Temple and Schur bounds for Ni₄ as a cubane

All 4 sites are Ni²⁺ (s = 1). H = Σ J Sᵢ·Sⱼ over 6 bonds (model values, cm⁻¹):
J = 10 on 1–4, 2–3, 2–4
J = 9 on 1–3
J = 8 on 1–2, 3–4
Bound E(S), the lowest energy of total spin S, and find the ground state's spin.

Bounds are rounded outwards (lower ones down, upper ones up), and the squared elements w and the terms of Schur's sum are rounded up. Errors and differences come from the printed numbers.

With S(…) summing spins, H is H₀ = 8 S₁·S₂ + 8 S₃·S₄ + 10 S(1,2)·S(3,4) plus V = −S₁·S₃. If S(1,2) and S(3,4) have spins a and b, H₀ has Kambe's levels ε = −a(a+1) − b(b+1) + 5 S(S+1) − 32. Also −S₁·S₃ ≥ −1×1 = −1.

By Weyl, a sector's nth level is at least its nth ε − 1; ρ is this bound for n = 2. Its first Kambe state has ⟨H⟩ = η ≥ E, where each bond of V adds J × projection factors × the dot product of the groups it joins. V's squared elements w to other states follow from 6j symbols, and only nonzero ones are listed. Temple gives E ≥ η − Σw/(ρ − η) if η < ρ. The Schur complement gives E ≥ L if L < ρ and Σ w/(ε − 1 − L) ≤ η − L.

S = 0, 3 multiplets: (a, b) = (2, 2) at ε = −44, (1, 1) at −36, (0, 0) at −32.
  η = −44 − 1×(1/2)×(1/2)×(−6) = −42.5, and ρ = −37.
  To (1, 1) at −36: w < 0.4167
  Temple: E ≥ −42.5 − 0.4167/5.5 ≥ −42.5758.
  Schur: L = −42.5748 works, as 0.4167/5.5748 ≤ 0.07475 ≤ 0.0748.

S = 1, 6 multiplets: (a, b) = (2, 2) at ε = −34, (1, 2) at −30, (2, 1) at −30, (1, 1) at −26, …
  η = −34 − 1×(1/2)×(1/2)×(−5) = −32.75, and ρ = −31.
  To (1, 2) at −30: w = 3/16 = 0.1875
  To (2, 1) at −30: w = 3/16 = 0.1875
  To (1, 1) at −26: w = 5/16 = 0.3125
  Temple: E ≥ −32.75 − 0.6875/1.75 ≥ −33.1429.
  Schur: L = −32.9906 works, as 0.1875/1.9906 + 0.1875/1.9906 + 0.3125/5.9906 ≤ 0.0942 + 0.0942 + 0.05217 = 0.24057 ≤ 0.2406.

Diagonalization certifies −42.56010 ≤ E(0) ≤ −42.56009. Errors from that upper end, relative to η − E ≈ −42.5 + 42.56009 = 0.06009, with Schur and Ritz keeping the lowest Kambe states exactly:
  Weyl: ≥ −45 (4060%)
  Temple: ≥ −42.5758 (26%)
  1 state: ≥ −42.5748 (24%), ≤ −42.5 (100%)
  2 states: ≥ −42.56021 (0.20%), ≤ −42.5590 (1.8%)

For other spins Weyl gives E(2) ≥ −15 from (2, 2), E(3) ≥ 15 from (2, 2), E(4) ≥ 55 from (2, 2). So S = 0 is lowest, by between −32.9906 + 42.56009 = 9.56949 and −32.75 + 42.5601 = 9.8101 cm⁻¹.